From density inequalities to an energy bound: Mo⁸⁺

Mo⁸⁺ (selenium-like molybdenum) has 34 electrons and a fixed nucleus, with H = Σᵢ(−½∇ᵢ² − 42/rᵢ) + W (continuum, nonrelativistic, atomic units), where W sums 1/rᵢⱼ over 561 pairs. A state with density ρ has kinetic energy T ≥ K∫ρ^(5/3) with K = 2.235 (Lieb–Thirring, with Frank, Hundertmark, Jex and Nam's constant), and ⟨W⟩ ≥ D(ρ) − C∫ρ^(4/3) with C = 1.68 (Lieb–Oxford), where D is the Hartree energy. Use them to bound Mo⁸⁺'s lowest energy E.

Bounds are rounded outwards (lower ones down, upper ones up). Gaps and percentages come from the printed numbers.

The Hartree–Fock determinant [Ar] 3d¹⁰ 4s² 4p⁴ ³P gives E ≤ −3958. It has T = 3958 against K∫ρ^(5/3) = 2908, and a repulsion 116 below its Hartree energy against the allowance C∫ρ^(4/3) = 249 (ρ spherically averaged). So Lieb–Thirring gives away 1050, or 27% of T, and Lieb–Oxford 133.

Without W, Lieb–Thirring gives E ≥ −1.471 × 42² × 34^(1/3) ≥ −8407, where the exact shells give −42²(2/2 + 8/8 + 18/18 + 6/32) ≥ −5623. To keep W, use D(ρ) ≥ ∫Vρ − D(σ), which drops D(ρ − σ) ≥ 0. Here σ is a sum of Gaussians of charges q and radii a, with the potential V = Σq erf(r/a)/r. Then E ≥ 34μ − D(σ) + ∫min[Kρ^(5/3) − Cρ^(4/3) − (42/r − V + μ)ρ], minimized over ρ at each point. With (q, a) = (0.61, 0.0095), (3.7, 0.045), (11.6, 0.15), (17.9, 0.42) and μ = −8.1, E ≥ −6368. That is still 745 below the bare shells.

Instead, apply Lieb–Thirring only to a share ε of T, just to tame the concave term, and keep the rest exact. As f(ρ) = εKρ^(5/3) − Cρ^(4/3) ≥ −C²ρ/(4εK), that costs about εT + 34C²/(4εK) = 3958ε + 10.7/ε, which suggests ε ≈ 0.052. The full bound is best at ε = 0.05, which leaves 34 electrons in h = −0.475∇² − 42/r + V − C²/(0.2K), a shift of about 6.31. Then (q, a) = (1.4, 0.021), (6.3, 0.093), (17.3, 0.31), (9.1, 0.84) gives D(σ) ≤ 1496.37 (the unrounded sum of self-energies near 37.2, 170, 385, 39.3 and cross terms near 104, 88.0, 17.1, 380, 76.5, 198) and, per electron, the lower bounds 1s² −743.08, 2s² −110.39, 2p⁶ −101.97, 3s² −26.78, 3p⁶ −23.67, 3d¹⁰ −18.02, 4s² −12.31, 4p⁴ −11.38, so E ≥ −2764.68 − 1496.37 ≥ −4262.

A better line under f is a tangent to its convex envelope g, taken at the local value of σ: f(ρ) ≥ g(σ) + g′(σ)(ρ − σ). For ε = 0.071, g = f above ρ = (C/(2εK))³ = 148, where the determinant has about 8.6 electrons. Now h = −0.4645∇² − 42/r + V + g′(σ), with (q, a) = (0.18, 0.011), (1.3, 0.025), (6.3, 0.095), (17.5, 0.31), (8.7, 0.84). The tables give its terms at a few radii (adding V's parts as rounded), and then its filled levels beside the unscreened ones.

r | σ | V | g′(σ)
0.02 | 10100 | 9 + 48 + 74 + 64 + 12 = 207 | 75.2
0.05 | 1380 | 4 + 26 + 68 + 63 + 12 = 173 | 7.84
0.1 | 533 | 2 + 13 + 54 + 62 + 12 = 143 | −0.776
0.2 | 87.8 | 0.9 + 6.5 + 31.4 + 55.9 + 11.5 = 106.2 | −4.45
0.5 | 9.67 | 0.4 + 2.6 + 12.6 + 34.2 + 10.4 = 60.2 | −4.45
1 | 0.642 | 0.2 + 1.3 + 6.3 + 17.5 + 7.9 = 33.2 | −4.45
2 | 0.0091 | 0.09 + 0.65 + 3.15 + 8.75 + 4.35 = 16.99 | −4.45

subshell | electrons | −42²/(1.858n²) | determinant's orbital energy | level ≥
1s | 2 | −949 | −726 | −705.27
2s | 2 | −237 | −108 | −106.62
2p | 6 | −237 | −99.5 | −99.71
3s | 2 | −105 | −23.5 | −24.89
3p | 6 | −105 | −20.2 | −22.08
3d | 10 | −105 | −14.2 | −16.76
4s | 2 | −59.3 | −7.08 | −10.58
4p | 4 | −59.3 | −6.05 | −9.70

With D(σ) ≤ 1502.02 (the unrounded sum of self-energies near 1.18, 27.0, 167, 394, 35.9 and cross terms near 9.67, 13.4, 11.5, 2.10, 94.1, 82.5, 15.2, 384, 73.2, 192) and ∫[σg′(σ) − g(σ)] ≤ 76.02, E ≥ −2631.86 − 1502.02 − 76.02 ≥ −4210. Other shares, with σ refitted, give:

ε | constant shift: E ≥ | tangent: E ≥ | gain
0.02 | −4459 | −4458 | 1
0.04 | −4273 | −4252 | 21
0.1 | −4379 | −4223 | 156
0.3 | −5527 | −4456 | 1071

Evaluating each step in the determinant splits the gap (uncertified):

step | constant, ε = 0.05 | tangent, ε = 0.071
Lieb–Oxford | 133 | 133
Lieb–Thirring on εT | 53 | 75
replacing f by a line | 111 | 40
D(ρ − σ) | 1 | 1
the rest (orbital relaxation, mesh and rounding) | 6 | 3

The pointwise, constant and tangent bounds miss the determinant by 61%, 7.7% and 6.4% of its energy. In the last, Lieb–Oxford causes 53% of the gap. The bound −4210 closes 85% of the bare shells' gap. Onsager's smearing, which needs no share of T, gives the best bound, E ≥ −4066. The pointwise, constant and tangent bounds took 1, 2 and 7 seconds, but the constant one started from the σ of Onsager's bound, which took 5.